Closed-form bounds for a benzenoid C₃₄H₂₀ hydrocarbon of eight rings in the Hubbard model

The molecule is C₃₄H₂₀, with the SMILES c1ccc2cc3cc4c(cc3cc2c1)c1cc2ccccc2cc1c1ccc2ccccc2c14. Its 34 carbons, numbered in that order, have one π orbital each, and the 41 bonds are 1–2–…–14, 15–16–…–34, 1–14, 4–13, 6–11, 8–34, 9–15, 15–24, 17–22, 25–34 and 28–33. The Hamiltonian is H = −t Σ hᵢⱼ + U Σ nᵢ↑nᵢ↓, where hᵢⱼ = Σσ (c†ᵢσ cⱼσ + h.c.) hops along a bond. Here t = 1 and U = 8, so energies are in units of t.

We bracket E₀, the lowest energy of this finite lattice model with 34 π electrons, from the bond graph and its spectrum. Working figures are rounded, while bounds come from interval arithmetic.

Bounds are rounded outwards (lower ones down, upper ones up), and working figures to the nearest. Gaps and percentages come from the printed bounds.

The graph is bipartite, with the 17 atoms 1, 3, 5, 7, 9, 11, 13, 16, 18, 20, 22, 24, 26, 28, 30, 32 and 34 on one sublattice and 17 on the other, so by Lieb's theorem the ground state has spin 0. Its adjacency matrix A has no zero eigenvalues, and the eigenvalues are ±x, where y = x² solves y¹⁷ − 41y¹⁶ + 758y¹⁵ − … − 1444 = 0. So x = 2.61206, 2.38163, 2.29435, 2.08592, 1.87150, 1.62502, 1.55803, 1.41421, 1.34905, 1.23663, 1.16624, 1.06491, 1, 0.79620, 0.70330, 0.47986 and 0.34212. Dropping the repulsion gives E₀ ≥ −2Σx ≥ −47.963.

At half filling the repulsion equals 4Σ(nᵢ − 1)². Shared equally among each atom's bonds, it leaves 41 dimers, whose lowest states are singlets at w/2 − √(w²/4 + 4), with w the mean of 8/degree over the two ends.

degrees | bonds | w | energy ≥
2 and 2 | 10 | 4 | −0.8285
2 and 3 | 20 | 10/3 | −0.9368
3 and 3 | 11 | 8/3 | −1.0704

These add up to −38.7954. Give each atom all of its repulsion and half of each hop. Its d neighbours act as one orbital with hopping √d/2, so that star's lowest energy is 2 − √(4 + d). With 20 of degree 2 and 14 of degree 3, E₀ ≥ −20×0.4495 − 14×0.6458 = −18.0312.

Langer and Mattis's bound splits H − 68 by spin, into two copies of Tσ + 2Σsᵢ(nᵢσ − ½), where Tσ is one spin's hopping and sᵢ = 2nᵢ,−σ − 1 = ±1 is conserved. With s the diagonal matrix of those signs, each is at least −½tr√(A² + 4 − 2(As + sA)). Changing sign on one sublattice reverses only the last term, so by concavity it can be dropped:
E₀ ≥ 68 − tr√(A² + 4) ≈ 68 − 2(3.2898 + 3.1100 + 3.0437 + 2.8898 + 2.7391 + 2.5770 + 2.5352 + 2.4495 + 2.4125 + 2.3514 + 2.3152 + 2.2658 + 2.2361 + 2.1527 + 2.1201 + 2.0568 + 2.0291) = −17.1476, and the certified bound is E₀ ≥ −17.148.

For upper bounds, let the two spins fill the negative levels of −A with opposite staggered potentials ±Δ. At Δ = 3.7, with ω = √(x² + Δ²), each eigenvalue ±x contributes −x²/ω to the hopping energy and Δ/ω to the total staggered moment.

x | eigenvalues | ω | x²/ω | Δ/ω
2.61206 | 2 | 4.5291 | 1.5064 | 0.8169
2.38163 | 2 | 4.4002 | 1.2891 | 0.8409
2.29435 | 2 | 4.3536 | 1.2091 | 0.8499
2.08592 | 2 | 4.2475 | 1.0244 | 0.8711
1.87150 | 2 | 4.1464 | 0.8447 | 0.8923
1.62502 | 2 | 4.0411 | 0.6535 | 0.9156
1.55803 | 2 | 4.0147 | 0.6046 | 0.9216
1.41421 | 2 | 3.9611 | 0.5049 | 0.9341
1.34905 | 2 | 3.9383 | 0.4621 | 0.9395
1.23663 | 2 | 3.9012 | 0.3920 | 0.9484
1.16624 | 2 | 3.8794 | 0.3506 | 0.9538
1.06491 | 2 | 3.8502 | 0.2945 | 0.9610
1.00000 | 2 | 3.8328 | 0.2609 | 0.9654
0.79620 | 2 | 3.7847 | 0.1675 | 0.9776
0.70330 | 2 | 3.7662 | 0.1313 | 0.9824
0.47986 | 2 | 3.7310 | 0.0617 | 0.9917
0.34212 | 2 | 3.7158 | 0.0315 | 0.9957

The hopping energy is −19.5776, and the moment per atom is m = 0.92694. Each atom's double occupancy is (1 − mᵢ²)/4, and uneven moments only lower the total, so this spin-density wave's repulsion is at most 68(1 − m²) ≈ 9.5732, and E₀ ≤ −10.004. A self-consistent unrestricted determinant reaches −10.017, with |n↑ − n↓| = 0.94 (1, 2, 3, 5, 7, 10, 12, 14, 16, 18, 19, 20, 21, 23, 26, 27, 29, 30, 31, 32) and 0.91 (4, 6, 8, 9, 11, 13, 15, 17, 22, 24, 25, 28, 33, 34) on the atoms in brackets.

A product of singlets puts the six-electron ground state on the hexagons {1, 2, 3, 4, 13, 14}, {6, 7, 8, 9, 10, 11}, {15, 16, 17, 22, 23, 24} and {25, 26, 27, 28, 33, 34} (at most −2.0481 each) and the two-electron one on 18–19, 20–21, 29–30 and 31–32 (4 − √20 = −0.4721 each), and leaves one electron on each of atoms 5 and 12. The other 13 bonds average to zero, so E₀ ≤ −10.080.

With the product of singlets, −17.148 ≤ E₀ ≤ −10.080, a gap of 70% of that state's binding energy from separate atoms. Redoing the closed-form constructions at other U, with Δ retuned (to 0, the free determinant, for U ≤ 2), gives:

U | E₀ ≥ | ≤ spin-density wave | ≤ product of singlets | gap to the best of these
0.5 | −43.964 | −43.712 | −36.163 | 0.58%
1 | −40.442 | −39.462 | −32.650 | 2.5%
2 | −34.596 | −30.962 | −26.581 | 12%
4 | −26.315 | −18.766 | −17.988 | 40%
16 | −9.689 | −5.092 | −5.226 | 85%